An entropy bound for a polygonal well

(a) A particle in the plane has H = −∇² + N² (ħ²/2m = 1), where N = max[|y − x|, |−3y|, |x − 3y|]. Enclose its lowest energy E₀.
(b) As in (a), with N = max[|y − 4x|, |−3y|, |x − 3y|].
(c) As in (a), with N = max[|y − 6x|, |−3y|, |x − 3y|].

Bounds are rounded outwards (lower ones down, upper ones up). Percentage gaps come from the rounded numbers as printed.

(a) Cut the polygon N ≤ 1 into triangles from the origin, which come in opposite pairs. Half of the polygon's sides are
  y − x = 1 from (−1, 0) to (−4/3, −1/3): area 1/6, |∇N|² = 2
  −3y = 1 from (−4/3, −1/3) to (0, −1/3): area 2/9, |∇N|² = 9
  x − 3y = 1 from (0, −1/3) to (1, 0): area 1/6, |∇N|² = 10
So its area is A = 2(1/6 + 2/9 + 1/6) = 10/9, and |∇N|² has the mean μ = 2(1/3 + 2 + 5/3)/(10/9) = 36/5.

The logarithmic Sobolev inequality and Gibbs's principle give βE₀ ≥ 2 + ln(πβ/Z) for every β > 0, where Z = ∫exp(−βN²) = A/β. The best β makes the right side 2. The logarithmic Sobolev bound is E₀ ≥ 2√(π/A) = 2√(9π/10) = 3√10·√π/5 > 3.36.

A maximum exceeds an average, so N² ≥ (1/2)(−3y)² + (1/2)(x − 3y)² = x²/2 − 3xy + 9y². With that oscillator's matrix M, E₀ ≥ √(tr M + 2√det M) = √(19/2 + 2√(9/4)) = 5√2/2 > 3.53, which is better.

The state exp(−aN²/2) has the energy μa + 1/a. The best width of the trial state gives E₀ ≤ 2√μ = 2√(36/5) = 12√5/5 < 5.37.

So 3.53 ≤ E₀ ≤ 5.37, a gap of 34% of the upper bound. A grid gives about 4.23 (uncertified).

(b) Half of the polygon's sides are
  y − 4x = 1 from (−2/11, 3/11) to (−1/3, −1/3): area 5/66, |∇N|² = 17
  −3y = 1 from (−1/3, −1/3) to (0, −1/3): area 1/18, |∇N|² = 9
  x − 3y = 1 from (0, −1/3) to (2/11, −3/11): area 1/33, |∇N|² = 10
So its area is A = 2(5/66 + 1/18 + 1/33) = 32/99, and |∇N|² has the mean μ = 2(85/66 + 1/2 + 10/33)/(32/99) = 207/16.

The logarithmic Sobolev bound is E₀ ≥ 2√(π/A) = 2√(99π/32) = 3√22·√π/4 > 6.23.

A maximum exceeds an average, so N² ≥ (2/3)(y − 4x)² + (1/3)(−3y)² = 32x²/3 − 16xy/3 + 11y²/3. With that oscillator's matrix M, E₀ ≥ √(tr M + 2√det M) = √(43/3 + 2√32) = √(43/3 + 8√2) > 5.06, which is worse.

The best width of the trial state gives E₀ ≤ 2√μ = 2√(207/16) = 3√23/2 < 7.20.

So 6.23 ≤ E₀ ≤ 7.20, a gap of 13% of the upper bound. A grid gives about 6.46 (uncertified).

(c) Half of the polygon's sides are
  y − 6x = 1 from (−2/17, 5/17) to (−2/9, −1/3): area 8/153, |∇N|² = 37
  −3y = 1 from (−2/9, −1/3) to (0, −1/3): area 1/27, |∇N|² = 9
  x − 3y = 1 from (0, −1/3) to (2/17, −5/17): area 1/51, |∇N|² = 10
So its area is A = 2(8/153 + 1/27 + 1/51) = 100/459, and |∇N|² has the mean μ = 2(296/153 + 1/3 + 10/51)/(100/459) = 1131/50.

The logarithmic Sobolev bound is E₀ ≥ 2√(π/A) = 2√(459π/100) = 3√51·√π/5 > 7.59.

A maximum exceeds an average, so N² ≥ (3/4)(y − 6x)² + (1/4)(−3y)² = 27x² − 9xy + 3y². With that oscillator's matrix M, E₀ ≥ √(tr M + 2√det M) = √(30 + 2√(243/4)) = √(30 + 9√3) > 6.75, which is worse.

The best width of the trial state gives E₀ ≤ 2√μ = 2√(1131/50) = √2262/5 < 9.52.

So 7.59 ≤ E₀ ≤ 9.52, a gap of 20% of the upper bound. A grid gives about 8.29 (uncertified).